Vibrational levels v = 0 to 9 of ¹³³Cs¹⁰⁹Ag

The ¹Σ⁺ state of ¹³³Cs¹⁰⁹Ag, not rotating, is modelled in cm⁻¹ on the whole line by

H = −0.1627 d²/dx² + V, V = 11720y² + 100y³ + 700y⁴ − 200y⁵, y = 1 − e⁻ˣ < 1.

Here x = 0.76(r − 3.336) for a bond length r in Å, and the reduced mass 59.857 u gives the kinetic coefficient K = 0.1627. V was fitted to CCSD(T)/def2-TZVPP energies from 2.96 to 3.84 Å (rms error 0.4 cm⁻¹ about its unrounded minimum) and made to keep a single well outside that range; the rounded numbers define H.

Enclose the eigenvalues E₀ < … < E₉. Could a single Morse curve have these 10 levels? All claims are about this model, not about experiment.

Bounds, including derived ones and any figure marked "at least", are rounded outwards (lower ones down, upper ones up). Unless stated otherwise, widths and differences come from the printed numbers.

A lower bound on E₉ from a trial function needs one on E₁₀ first. The Morse curve M = 11770(y + 0.0002)² − 1.2 lies under V, since V − M ≈ 1.2 − 4.708y − 50y² + 100y³ + 700y⁴ − 200y⁵ is never negative for y ≤ 1 (Sturm's theorem). Its levels, 87.53845(v + ½) − 0.1627(v + ½)² − 1.2, are lower bounds by the min–max principle: E₀ ≥ 42.5, E₁ ≥ 129.7, E₂ ≥ 216.6, E₃ ≥ 303.1, E₄ ≥ 389.4, E₅ ≥ 475.3, E₆ ≥ 560.9, E₇ ≥ 646.1, E₈ ≥ 731.1, E₉ ≥ 815.7 and E₁₀ ≥ 900.0.

As trial functions take φ_v = exp(−(268.44 − v)x − 268.9e⁻ˣ) L_v^(536.88 − 2v)(537.8e⁻ˣ), with L a Laguerre polynomial. They are the eigenfunctions of a Morse curve close to 11764(y + 0.000149)², and their mean energies ε and variances σ² are rational. Kato's inequalities, ε − σ²/(β − ε) ≤ E_v ≤ ε + σ²/(ε − α) for E_(v−1) ≤ α < ε < β ≤ E_(v+1), pass each level's best bound so far to its neighbour. Going down, the first step is 816.459894 − 0.28546/(900.0 − 816.459894) for E₉. Going up from E₀ ≤ 43.63463, the first step is 130.677134 + 0.06334/87.042504 for E₁.

v | ε | σ² | lower | upper
0 | 43.634623 | 0.02621 | 43.63432 | 43.63463
1 | 130.677134 | 0.06334 | 130.67640 | 130.67787
2 | 217.427019 | 0.089611 | 217.42598 | 217.42806
3 | 303.884006 | 0.10139 | 303.88282 | 303.88518
4 | 390.047821 | 0.10020 | 390.04665 | 390.04899
5 | 475.918193 | 0.092518 | 475.91711 | 475.91928
6 | 561.494853 | 0.089478 | 561.49380 | 561.49590
7 | 646.777533 | 0.10670 | 646.77627 | 646.77879
8 | 731.765969 | 0.16406 | 731.76403 | 731.76790
9 | 816.459894 | 0.28546 | 816.45647 | 816.46327

Lehmann's method uses all functions at once: if (H − λ)(H − 900.0) is negative on a j-dimensional space, at least j levels lie between λ and 900.0, and as at most 10 lie below that, E_(10−j) > λ. Take exp(−(259.44 + k)x − 268.9e⁻ˣ) for k = 0, …, N − 1, which span φ₀ to φ₉ at N = 10. With Ritz values from above, the widths for some of the levels, in parts per million of the fundamental (87.04 cm⁻¹), are as follows. The first row is the table above, and the others are taken before rounding. Only the first row's time includes optimizing the exponents.

functions | E₀ | E₁ | E₄ | E₇ | E₈ | E₉ | time
one each | 3.6 | 17 | 27 | 29 | 44 | 78 | 0.97 s
N = 10 | <0.001 | <0.001 | 0.0057 | 3.2 | 7.5 | 30 | 10 ms
N = 14 | <0.001 | <0.001 | <0.001 | <0.001 | <0.001 | 0.21 | 20 ms
N = 18 | <0.001 | <0.001 | <0.001 | <0.001 | <0.001 | <0.001 | 20 ms

For v = 4, 5 and 6, ε is provably below E_v (by up to 6.1×10⁻⁵), so the mean alone would have been a false upper bound. The best of these enclosures for ¹³³Cs¹⁰⁹Ag, rounded outwards, are:

v | E_v | E_v − 2E_(v−1) + E_(v−2)
0 | [43.634372, 43.634373] | –
1 | [130.676931, 130.676932] | –
2 | [217.426902, 217.426903] | [−0.292590, −0.292586]
3 | [303.883980, 303.883981] | [−0.292895, −0.292891]
4 | [390.047864, 390.047865] | [−0.293196, −0.293192]
5 | [475.918254, 475.918255] | [−0.293496, −0.293492]
6 | [561.494854, 561.494855] | [−0.293792, −0.293788]
7 | [646.777370, 646.777371] | [−0.294086, −0.294082]
8 | [731.765509, 731.765510] | [−0.294379, −0.294375]
9 | [816.458984, 816.458985] | [−0.294666, −0.294662]

A Morse spectrum has equal second differences, so these levels are not one. Extrapolating it from the lowest three gives 36E₂ − 63E₁ + 28E₀ for v = 9. That lies in [816.48417, 816.48430], and is too high by at least 0.025 cm⁻¹.

Gaps and ratios use the printed bounds unless stated. Intermediate decimals and uncertified values are each rounded from full precision.